Second-order bounds on the dipole moment μ_z of triplet SCl⁺

SCl⁺ has a bond of 1.89 Å, with z pointing from S to Cl. Ĥ is the Coulomb Hamiltonian of 12 electrons (20 more are frozen) in 8 orbitals: 7σ² 8σ² 9σ² 3π⁴ 4π² of Hartree–Fock (ROHF) in cc-pVTZ, and the virtual combination closest to the STO-3G space. Its rounded integrals define a finite-basis problem, not the continuum one. Energies are in Eh, with totals counted from E(ROHF) = −856.705 Eh. The spin-averaged Fock levels are 7σ −1.485 (69% on Cl), 8σ −1.177 (64% on S), 9σ −0.860, 3π −0.810 (87% on Cl), 4π −0.512 (87% on S) and 10σ −0.056 (56% on S). Percentages are uncertified weights of orbitals on atoms and, below, of vectors in excitations i → a of the ROHF determinant (only the largest are listed).

ψ is the lowest of 96 ³A₂ states (in C₂v), and A is the dipole moment μ_z, Σqz over all charges q, about the centre of nuclear charge (in D). Operators are projected on these states. Enclose ⟨A⟩ in ψ with a width quadratic in the error of the trial states φ: Ritz vectors in the Hartree–Fock determinant's Krylov spaces. A sharp floor under the second level may be used. Bounds are rounded outwards. Widths are taken from the printed bounds; other table entries, intermediate steps and diagnostics use unrounded values.

As exceptions, shares of the width and ratios quoted in the text come from the printed numbers. The bound s on the sine of φ's angle to ψ is rounded up.

The one-electron matrix of A has the rounded eigenvalues −6.67, −4.09 (×2), −2.16, 2.4, 4.65 (×2), 7.15, and the frozen electrons add 2.75. Filling the unrounded ones from either end with 7 up spins and 5 down spins gives A₋ = −17.2 ≤ A ≤ A₊ = 28. The second ³A₂ level (92% 3π → 4π), rounded down, is β = 0.145. A verified Cholesky factorization of Ĥ − β plus a rank-one term proves that only ψ lies below it (this step needs the whole matrix, and is not timed below). Let E and a be the means in φ, r = (Ĥ − E)φ, σ = ‖r‖ and f = (A − a)φ. By Temple and Eckart, the sine of φ's angle to ψ is at most s = σ/√(σ² + (β − E)²).

For x ⊥ φ, subtracting [Ĥ, |x⟩⟨φ| − |φ⟩⟨x|] from A leaves ⟨A⟩ unchanged since ψ is an eigenstate (the hypervirial theorem). In φ, the mean becomes a′ = a − 2⟨r, x⟩ and the spread ρ = ‖f − Kx‖, where K is Ĥ − E projected off φ. Splitting ψ along and across φ then puts ⟨A⟩ between a′ ∓ 2sρ + s²(A∓ − a′ ∓ 2σ‖x‖), and solving Kx ≈ f removes the term linear in s.

Krylov 8 has E = −0.0348 and σ = 0.005044, so s = 0.005044/√(0.005044² + 0.1798²) ≈ 0.0281. It has a = −1.3108, ‖f‖ = 6.016 and ⟨r, f⟩ = 0.00311. On f, K has mean 0.54940 and root mean square 0.56677, so the best multiple is x = (0.54940/0.56677²) f = 1.71 f, with ρ = 6.016×√(1 − (0.54940/0.56677)²) ≈ 1.48. With x minimizing ρ among m vectors f, Kf, …:
m | ms | ρ | ‖x‖ | a′ | 2sρ | lower | upper
0 | – | 6.02 | 0 | −1.3108 | 0.337 | −1.67 | −0.95
1 | 0.3 | 1.48 | 10.3 | −1.3214 | 0.0829 | −1.42 | −1.21
2 | 0.9 | 1.08 | 11.3 | −1.3180 | 0.0608 | −1.40 | −1.23
4 | 2 | 0.391 | 13.3 | −1.3138 | 0.0219 | −1.349 | −1.268
8 | 2 | 0.0123 | 13.8 | −1.3124 | 0.000689 | −1.326 | −1.288
16 | 3 | 1.12×10⁻⁵ | 13.8 | −1.3124 | 6.27×10⁻⁷ | −1.325 | −1.289

At m = 8 the bounds are −1.3124 − 0.000689 − 0.000787×(15.89 + 0.14) and −1.3124 + 0.000689 + 0.000787×(29.31 + 0.14). The two terms in ρ are then 3.6% of the width, against 94% at m = 0. The last x is 72% 3π → 4π and 21% 9σ → 10σ, and its largest contributions to a′ − a are 0.012 (3π → 4π), −0.0071 (9σ → 10σ) and −0.0041 (9σ² 3π → 4π 10σ²).

Diagonalization gives −1.31233, from which these errors are counted. Each row uses the first m within 15% of its best width (before clipping to A's range), and the last column divides its width by 0.646, the distance from ROHF's −1.958 to the uncertified true −1.312 (A₋ or A₊ marks a bound no better than that):
φ | dimension | σ | s | error of a | of the last a′ | width at m = 0 | m used | lower | upper | relative width
ROHF | 1 | 0.197 | 0.806 | −0.65 | 0.12 | 45 | 2 | A₋ | 24 | 64
Krylov 2 | 2 | 0.0788 | 0.414 | −0.56 | 0.021 | 19 | 4 | −5.1 | 4.6 | 15
Krylov 4 | 4 | 0.0289 | 0.160 | −0.32 | −0.011 | 5.1 | 8 | −1.8 | −0.5 | 2.0
Krylov 6 | 6 | 0.0154 | 0.0853 | −0.066 | −0.0034 | 2.5 | 8 | −1.44 | −1.09 | 0.54
Krylov 8 | 8 | 0.00504 | 0.0281 | 0.0016 | −5.8×10⁻⁵ | 0.72 | 8 | −1.326 | −1.288 | 0.059
Krylov 12 | 12 | 0.000267 | 0.00149 | −0.0015 | −2.3×10⁻⁷ | 0.037 | 16 | −1.312369 | −1.312269 | 0.00015

From Krylov 2 to Krylov 12, s falls 280-fold, the plain width 510-fold and the corrected one 97000-fold. The ROHF value, −1.95828605, is first excluded by Krylov 4, and Krylov 12 proves that correlation in this space raises ⟨A⟩ by 0.645917 to 0.646018 D. ⟨A⟩ is negative, as Krylov 4 is the first to prove. Of the uncertified shift, 0.646, changes of occupation (chiefly 8σ −0.004, 9σ −0.032, 3π −0.037, 4π +0.035 and 10σ +0.041) supply 0.250. The other 0.396 is off-diagonal, A_pq times the density matrix, with its largest terms from 3π–4π (4×2.82×0.0591 ≈ 0.67) and 9σ–10σ (2×4.06×(−0.0348) ≈ −0.28).

Changing S–Cl from 1.89 Å, with new orbitals, Krylov 12 gives:
S–Cl | ROHF | range | s | m | ρ | a′ | lower | upper
1.60 Å | −0.39 | [−15.1, 24.5] | 0.00024 | 16 | 2.3×10⁻⁶ | −0.0871258 | −0.0871267 | −0.0871245
2.20 Å | −3.19 | [−19.9, 31.4] | 0.012 | 16 | 0.00020 | −2.5344 | −2.5366 | −2.5302
2.60 Å | −3.2 | [−23.4, 35.6] | 0.057 | 16 | 0.0038 | −3.89 | −3.96 | −3.76
3.00 Å | −2.28 | [−26.6, 40] | 0.041 | 16 | 0.013 | −5.51 | −5.55 | −5.43

So ⟨A⟩ falls at each step from 1.60 Å to 3.00 Å.